¹⁰B in the p3/2–p1/2 shell model with a Gaussian force

¹⁰B is modelled as three protons and three neutrons outside an inert ⁴He core, in the finite basis of the orbits 0p3/2 and 0p1/2 at ε = 0 and 3 MeV. They interact only through the force v exp(−r₁₂²/(0.6 b)²), for oscillator orbitals of length b, with v = −72, −48, 0 and 0 MeV in triplet-even, singlet-even, triplet-odd and singlet-odd states. Bound the ground-state energy E, the lowest of 84 levels.

Bounds are rounded outwards (lower ones down, upper ones up). Gaps come from the printed numbers.

Diagonal elements of the interaction V, in MeV:
p3/2–p3/2, J = 0…3: −2.00, −1.83, −0.49, −2.19
p3/2–p1/2, J = 1, 2: −3.08, −2.19 (T = 0) and 0, −0.98 (T = 1)
p1/2–p1/2, J = 0, 1: −1.00, −1.79
Between J = 0 pairs in p3/2, p1/2, V ≈ [−2.00, −1.42; −1.42, −1.00].

Average over all determinants of protons (p3/2)³, neutrons (p3/2)³. Pair counts times means of the unrounded V, isospin 0 then 1, are 5.625·(−2.086) + 9.375·(−0.740) for p3/2–p3/2. With Σε = 0, this centroid gives E ≤ −18.67.

H is the sum over 15 pairs of V + (ε₁ + ε₂)/5, whose lowest eigenvalues, with their (J, T), are at least −4.130 (1, 0), −2.696 (0, 1), −2.195 (3, 0) and −1.595 (2, 0). So E ≥ 15·(−4.130) ≥ −61.95. By Yang's bound one pair state holds at most 6·8/(2·12) = 2 pairs, so filling the multiplets gives E ≥ 6·(−4.130) + 6·(−2.696) + 3·(−2.195) ≥ −47.55.

Minimizing ⟨H⟩ over two-body density matrices that obey necessary conditions gives a lower bound. Coupled to good angular momentum, the matrix has 15 entries. D, Q and G require ⟨O†O⟩ ≥ 0 for O = aa, a†a† and a†a, and T1 and T2 require ⟨O†O + OO†⟩ ≥ 0 for a†a†a† and a†a†a, in blocks labelled by the rank and isospin of O. Where a row's optimum clearly violates a block not yet imposed, one is named.
conditions | blocks, largest size | E ≥ | gap | violated eigenvalue | time
D | 6, 3 | −61.94 | 1357% | G(0, 1): −2.0 | 20 ms
DQ | 12, 3 | −61.58 | 1345% | G(0, 1): −2.0 | 20 ms
DG | 14, 4 | −25.31 | 124% | Q(1, 0): −0.0045 | 30 ms
DQG | 20, 4 | −25.31 | 124% | T2(3/2, 1/2): −0.20 | 40 ms
+T1 | 27, 5 | −23.31 | 56% | T2(3/2, 1/2): −0.035 | 40 ms
+T2 | 36, 17 | −23.17 | 52% | – | 90 ms
From above, Hartree–Fock (80 ms) gives −20.25 and diagonalization (84 states, 20 ms) gives −21.64. So −23.17 ≤ E ≤ −21.64 MeV, with the lower bound from the +T2 row, whose own certificate isn't printed. Gaps to that upper bound are shares of 2.97 MeV, the trial state's gain below the centroid.

In the trial state, the DQG certificate's squares make up its gap of 3.67 MeV (G 94%, Q 4%, D 2%). Of its 8 G blocks, these matter most. Listed, from unrounded values, are the lowest eigenvalue at the DQ optimum, the MeV lost if the block is dropped, its squares' value in the trial state, and the main transitions in its leading square.
block | eigenvalue | loss | value | transitions
(0, 1) | −2.00 | 8.8 | 0.01 | 62% p3/2→p3/2, 38% p1/2→p1/2
(1, 0) | −2.00 | 4.5 | 1.34 | 44% p1/2→p3/2, 27% p1/2→p1/2, 24% p3/2→p3/2
(1, 1) | −0.33 | 1.7 | 2.02 | 54% p1/2→p3/2, 30% p3/2→p3/2, 13% p3/2→p1/2
(2, 1) | −2.00 | 0.10 | 0.08 | 63% p1/2→p3/2, 35% p3/2→p3/2

The orbits' occupations (uncertified), and the number of pairs in the fullest J = 0 isotriplet, with I the total spin:
optimum | p3/2 | p1/2 | pairs | ⟨I²⟩
DQ | 4.00 | 2.00 | <0.001 | −36.0
DQG | 5.05 | 0.95 | 1.76 | 0.1
+T1 | 5.40 | 0.60 | 1.79 | 1.1
+T2 | 5.36 | 0.64 | 1.85 | 1.2
Hartree–Fock | 5.66 | 0.34 | 1.27 | 13.2
diagonalization | 5.26 | 0.74 | 1.29 | 2.0

Neighbouring nuclei, with the same H, have these two lower bounds and upper bound:
nucleus | DQG | +T2, proton number fixed exactly | E ≤
⁸B | −11.65 | −9.06 | −8.74
⁹B | −19.16 | −17.52 | −16.74
¹⁰B | −25.31 | −23.05 | −21.64
¹¹B | −30.28 | −28.70 | −27.86
¹²B | −33.81 | −31.28 | −31.08
For ¹⁰B itself, fixing the proton number sharpens the result to E ≥ −23.05 MeV. Removing a neutron from ¹⁰B changes E by 4.12 to 6.31 MeV. E(⁹B) + E(¹¹B) − 2E(¹⁰B) is between −2.94 and 1.50, which leaves its sign open.